Ground-state bootstrap of two planar rotors with cosine coupling

The angles φⱼ have period 2π, and nⱼ = −i ∂/∂φⱼ has no cut-off. H = 0.5n₁² + 0.5n₂² + V, with
  V = −cos φ₁ − cos φ₂ − 6 cos 2φ₁ − 4 cos(φ₁ + φ₂) − cos 2φ₂.
Bound the ground energy E₀ on both sides.

Bounds, including derived ones, are rounded outwards (lower ones down, upper ones up). Gaps come from the printed numbers.

The ground state is invariant under (φ₁, φ₂) → (−φ₁, −φ₂). For an angle θ, write i[H, θ] = 2κm with [θ, m] = i, and V′ = i[m, V]. The stationarity of m sin tθ is the recursion 2κt⟨m cos tθ m⟩ = ⟨V′ sin tθ⟩ − ½κt³⟨cos tθ⟩. For instance, at t = 1:
  θ = 2φ₁: κ = 2, m = 0.5n₁, V′ = 0.5 sin φ₁ + 6 sin 2φ₁ + 2 sin(φ₁ + φ₂)
    ⟨m cos θ m⟩ = (12 + ⟨cos φ₁⟩ − 4⟨cos 2φ₁⟩ + 4⟨cos(φ₁ − φ₂)⟩ − ⟨cos 3φ₁⟩ − 12⟨cos 4φ₁⟩ − 4⟨cos(3φ₁ + φ₂)⟩)/16
  θ = φ₁ + φ₂: κ = 1, m = 0.5n₁ + 0.5n₂, V′ = 0.5 sin φ₁ + 0.5 sin φ₂ + 6 sin 2φ₁ + 4 sin(φ₁ + φ₂) + sin 2φ₂
    ⟨m cos θ m⟩ = 1 + 0.125⟨cos φ₁⟩ + 0.125⟨cos φ₂⟩ − 0.25⟨cos(φ₁ + φ₂)⟩ + 1.75⟨cos(φ₁ − φ₂)⟩ − 0.125⟨cos(2φ₁ + φ₂)⟩ − 0.125⟨cos(φ₁ + 2φ₂)⟩ − 1.5⟨cos(3φ₁ + φ₂)⟩ − ⟨cos(2φ₁ + 2φ₂)⟩ − 0.25⟨cos(φ₁ + 3φ₂)⟩
  θ = φ₁: κ = 0.5, m = n₁, V′ = sin φ₁ + 12 sin 2φ₁ + 4 sin(φ₁ + φ₂)
    ⟨m cos θ m⟩ = 0.5 + 5.75⟨cos φ₁⟩ + 2⟨cos φ₂⟩ − 0.5⟨cos 2φ₁⟩ − 6⟨cos 3φ₁⟩ − 2⟨cos(2φ₁ + φ₂)⟩

For a real periodic F, H is the local energy ε = (H exp F)/exp F plus a positive form in the operators ∂ⱼ − ∂ⱼF. Take
  F = 1.7 cos φ₁ + 2.4 cos φ₂ + 0.7 cos 2φ₁ + 0.5 cos(φ₁ + φ₂)
  ∂₁F = −1.7 sin φ₁ − 1.4 sin 2φ₁ − 0.5 sin(φ₁ + φ₂)
  ∂₂F = −2.4 sin φ₂ − 0.5 sin(φ₁ + φ₂)
  ε = −2.7775 − 1.94 cos φ₁ − 0.225 cos φ₂ − 3.8775 cos 2φ₁ − 3.5 cos(φ₁ + φ₂) − 0.35 cos(φ₁ − φ₂) + 0.44 cos 2φ₂ + 1.19 cos 3φ₁ + 0.425 cos(2φ₁ + φ₂) + 0.6 cos(φ₁ + 2φ₂) + 0.49 cos 4φ₁ + 0.35 cos(3φ₁ + φ₂) + 0.125 cos(2φ₁ + 2φ₂)
A sum of squares proves ε ≥ −9.34, so E₀ ≥ −9.34.

At level L, an operator O combines products of up to L of V's exponentials, and of up to L − 1 with one nⱼ. Every state has ⟨O†O⟩ ≥ 0, and the ground state is stationary and has ⟨O†[H, O]⟩ ≥ 0 too. The least and greatest ⟨H⟩ that they allow bound E₀, by exactly checked semidefinite duals. The gap is from the lower bound to the best trial energy, relative to the zero-point energy, E₀ − min V ≈ 3.96.

L | operators | lower, from ⟨O†O⟩ alone | lower | upper | gap | seconds
1 | 13 | −9.15 | −9.138 | none | 0.024 | 0.08
2 | 59 | −9.044495 | −9.0444769 | −5.30 | 4.3×10⁻⁷ | 2

Trial states give E₀ ≤ −9.012 (a product state) and E₀ ≤ −9.0444752 (all |nⱼ| ≤ 15).

The constraints bound other means too. The last two columns are uncertified.

mean of | certified at level 2, with ⟨H⟩ ≤ the trial energy | an optimum of ⟨O†O⟩ ≥ 0 at level 1 | product state
cos(φ₁ + φ₂) | [0.87742, 0.87743] | 0.88 | 0.86
cos 2φ₁ | [0.81134, 0.81135] | 0.82 | 0.82
cos 2φ₂ | [0.67981, 0.67982] | 0.69 | 0.69
cos φ₁ | [0.94892, 0.94893] | 0.89 | 0.95
cos φ₂ | [0.90746, 0.90748] | 0.85 | 0.91
n₁² | [2.42848, 2.42851] | 2.21 | 2.44
n₁n₂ | [0.23421, 0.23423] | 0.22 | 0 within 10⁻⁴
n₂² | [1.31052, 1.31056] | 1.22 | 1.33

O = 0.2 sin φ₁ − sin φ₂ + 0.2 sin 2φ₂ has zero mean, ⟨O[H, O]⟩ ≤ 0.221 and ⟨O²⟩ ≥ 0.087, so E₁ − E₀ ≤ 2.541 (diagonalization gives 2.517). The harmonic approximation min V + ½Σω, with min V ≈ −13 and ω ≈ 2.87, 5.46, gives −8.835, which is provably too high.